Bottom of the lowest band, from local energies, in a hexagonal lattice with plane group p31m

A particle in the infinite continuum has H = −∇² + V, where

V = −1.5 C₁ − C₂ + 2 C₃ − 0.6 C₄
C₁ = cos x + cos y + cos(x − y)
C₂ = cos(2x − y) + cos(x − 2y) + cos(x + y)
C₃ = sin(2x − y) − sin(x − 2y) − sin(x + y)
C₄ = sin(3x − 2y) + sin(3x − y) − sin(2x − 3y) − sin(2x + y) − sin(x − 3y) − sin(x + 2y)

The coordinates are the phases bᵢ·r of the cell's reciprocal basis, so ∇² = ∂x² + ∂x∂y + ∂y², with energies in units of ħ²b₁²/2m. Reciprocal vectors G = (h, j) have integer entries, and |G|² = h² + hj + j². Bound the least energy E₀, which is measured from V's mean.

Bounds are rounded outwards (lower ones down, upper ones up). Percentages come from the printed numbers.

Term by term V ≥ −(1.5×3 + 1×3 + 2×3 + 0.6×6) = −17.1, and subdividing the cell proves V ≥ v = −7.51. To improve on E₀ ≥ −7.51, write H = (∇ + ∇S)†·(∇ + ∇S) + ε, with S real and periodic. Here ε = V + ∇²S − |∇S|² is the local energy of exp(−S). The first term is nonnegative and annihilates exp(−S), so min ε ≤ E₀ ≤ max ε (Barta).

Build S from C₁, C₂, C₃ and C₄. Each symmetrized wave C below has −∇²C = tC, so its coefficient in ∇Cᵢ·∇Cⱼ is that in CᵢCⱼ times (tᵢ + tⱼ − t)/2.

wave | t | size at most
C₁ | 1 | 3
C₂ | 3 | 3
C₃ | 3 | 3
C₄ | 7 | 6
C₅ = cos 2x + cos 2y + cos(2x − 2y) | 4 | 3
C₆ = cos(3x − 2y) + cos(3x − y) + cos(2x − 3y) + cos(2x + y) + cos(x − 3y) + cos(x + 2y) | 7 | 6
C₇ = cos 3x + cos 3y + cos(3x − 3y) | 9 | 3
C₈ = cos(4x − 2y) + cos(2x − 4y) + cos(2x + 2y) | 12 | 3
C₉ = sin(4x − 2y) − sin(2x − 4y) − sin(2x + 2y) | 12 | 3
C₁₀ = cos(4x − 3y) + cos(4x − y) + cos(3x − 4y) + cos(3x + y) + cos(x − 4y) + cos(x + 3y) | 13 | 6
C₁₁ = sin(4x − 3y) + sin(4x − y) − sin(3x − 4y) − sin(3x + y) − sin(x − 4y) − sin(x + 3y) | 13 | 6
C₁₂ = cos 4x + cos 4y + cos(4x − 4y) | 16 | 3
C₁₃ = cos(5x − 3y) + cos(5x − 2y) + cos(3x − 5y) + cos(3x + 2y) + cos(2x − 5y) + cos(2x + 3y) | 19 | 6
C₁₄ = sin(5x − 3y) + sin(5x − 2y) − sin(3x − 5y) − sin(3x + 2y) − sin(2x − 5y) − sin(2x + 3y) | 19 | 6
C₁₅ = cos(5x − 4y) + cos(5x − y) + cos(4x − 5y) + cos(4x + y) + cos(x − 5y) + cos(x + 4y) | 21 | 6
C₁₆ = cos 5x + cos 5y + cos(5x − 5y) | 25 | 3
C₁₇ = cos(6x − 3y) + cos(3x − 6y) + cos(3x + 3y) | 27 | 3
C₁₈ = cos(6x − 4y) + cos(6x − 2y) + cos(4x − 6y) + cos(4x + 2y) + cos(2x − 6y) + cos(2x + 4y) | 28 | 6

C₁² = 3/2 + C₁ + C₂ + (1/2) C₅, so |∇C₁|² = 3/2 + (1/2) C₁ − (1/2) C₂ − (1/2) C₅
C₁C₂ = C₁ + C₅ + (1/2) C₆, so ∇C₁·∇C₂ = (3/2) C₁ − (3/4) C₆
C₁C₃ = (1/2) C₄, so ∇C₁·∇C₃ = −(3/4) C₄
C₁C₄ = C₃ + (1/2) C₄ + C₉ + (1/2) C₁₁, so ∇C₁·∇C₄ = (5/2) C₃ + (1/4) C₄ − 2 C₉ − (5/4) C₁₁
C₂² = 3/2 + C₂ + C₇ + (1/2) C₈, so |∇C₂|² = 9/2 + (3/2) C₂ − (3/2) C₇ − (3/2) C₈
C₂C₃ = −C₃ + (1/2) C₉, so ∇C₂·∇C₃ = −(3/2) C₃ − (3/2) C₉
C₂C₄ = −(1/2) C₄ + (1/2) C₁₁ + (1/2) C₁₄, so ∇C₂·∇C₄ = −(3/4) C₄ − (3/4) C₁₁ − (9/4) C₁₄
C₃² = 3/2 − C₂ + C₇ − (1/2) C₈, so |∇C₃|² = 9/2 − (3/2) C₂ − (3/2) C₇ + (3/2) C₈
C₃C₄ = C₁ − C₅ − (1/2) C₆ + (1/2) C₁₀ + C₁₂ − (1/2) C₁₃, so ∇C₃·∇C₄ = (9/2) C₁ − 3 C₅ − (3/4) C₆ − (3/4) C₁₀ − 3 C₁₂ + (9/4) C₁₃
C₄² = 3 + C₁ − C₂ − C₆ − C₈ + C₁₂ + C₁₅ + C₁₆ − C₁₇ − (1/2) C₁₈, so |∇C₄|² = 21 + (13/2) C₁ − (11/2) C₂ − (7/2) C₆ − C₈ − C₁₂ − (7/2) C₁₅ − (11/2) C₁₆ + (13/2) C₁₇ + (7/2) C₁₈

For S = s₁C₁ + s₂C₂ + s₃C₃ + s₄C₄, ε has mean −1.5 s₁² − 4.5 s₂² − 4.5 s₃² − 21 s₄², and its terms include C₁ times −1.5 − s₁ − 0.5 s₁² − 3 s₁s₂ − 9 s₃s₄ − 6.5 s₄², C₂ times −1 − 3 s₂ + 0.5 s₁² − 1.5 s₂² + 1.5 s₃² + 5.5 s₄², C₃ times 2 − 3 s₃ − 5 s₁s₄ + 3 s₂s₃ and C₄ times −0.6 − 7 s₄ + 1.5 s₁s₃ − 0.5 s₁s₄ + 1.5 s₂s₄.

The coefficients −1.5, −1/3, 2/3 and −3/35 would make ∇²S cancel V. Tuned for a term-by-term estimate, S = −0.032 C₁ − 0.3 C₂ + 0.31 C₃ − 0.082 C₄ gives
ε = −0.98019 − 1.312238 C₁ − 0.053356 C₂ + 0.77788 C₃ − 0.005292 C₄ − 0.152008 C₅ − 0.000196 C₆ + 0.27915 C₇ − 0.002426 C₈ − 0.268504 C₉ − 0.03813 C₁₀ + 0.04346 C₁₁ − 0.145796 C₁₂ + 0.11439 C₁₃ + 0.1107 C₁₄ + 0.023534 C₁₅ + 0.036982 C₁₆ − 0.043706 C₁₇ − 0.023534 C₁₈.
The waves add up to at most 11.372 in size, so E₀ ≥ −12.36, which is no better than v.

Tuned for the true minimum, S = −1.1 C₁ + 0.19 C₃ − 0.05 C₄ gives
ε = −2.02995 − 0.93575 C₁ − 0.3271 C₂ + 1.155 C₃ − 0.591 C₄ + 0.548 C₅ − 0.0055 C₆ + 0.05415 C₇ − 0.05165 C₈ + 0.22 C₉ − 0.01425 C₁₀ + 0.1375 C₁₁ − 0.0545 C₁₂ + 0.04275 C₁₃ + 0.00875 C₁₅ + 0.01375 C₁₆ − 0.01625 C₁₇ − 0.00875 C₁₈.
Subdivision proves −4.35 ≤ ε ≤ 4.7 everywhere.

Since min ε is concave in S, it can be maximized numerically, and then proved by subdivision. The listed waves join S in order of their terms' sizes in the last ε above. The shortfall is measured from the upper end of −4.14590 ≤ E₀ ≤ −4.14589, which Ritz's method and a Schur complement give in 468 fully symmetric functions (the ground state is positive, so it has that symmetry).

waves in S | rounded coefficients of C₁, C₂, C₃, C₄ | E₀ ≥ | relative shortfall | time
C₁, C₂, C₃ and C₄ | −1.1, −0.01, 0.19, −0.04 | −4.27 | 3.0% | 0.1 s
+ C₅, C₁₁ | −1.2, −0.05, 0.22, −0.07 | −4.181 | 0.85% | 0.2 s
+ C₉, C₁₂, C₁₃ | −1.3, 0.03, 0.23, −0.07 | −4.162 | 0.39% | 0.6 s
+ C₇, C₈, C₁₀, C₁₅, C₁₈ | −1.2, 0.02, 0.18, −0.06 | −4.1540 | 0.20% | 1.7 s
+ C₆, C₁₄, C₁₆, C₁₇ | −1.3, 0.06, 0.24, −0.08 | −4.1481 | 0.053% | 2.7 s

The dual of the first row minimizes the energy over densities subject only to the uncertainty relation ⟨−∇²⟩ ≥ (1/4) ⟨C₁⟩²/⟨3/2 + (1/2) C₁ − (1/2) C₂ − (1/2) C₅⟩ and those for other mixtures of C₁, C₂, C₃ and C₄. These means are uncertified:

mean of | relaxed density | ground state
C₁ | 2.4 | 2.5
C₂ | 1.7 | 1.8
C₃ | −0.12 | −0.01
C₄ | 0.18 | −0.005
−∇² | 1.4 | 1.5

Second-order perturbation theory gives −1.5²×(3/2)/1 − 1²×(3/2)/3 − 2²×(3/2)/3 − 0.6²×3/7 ≈ −6.029, which is provably too low, by about 45% of |E₀|.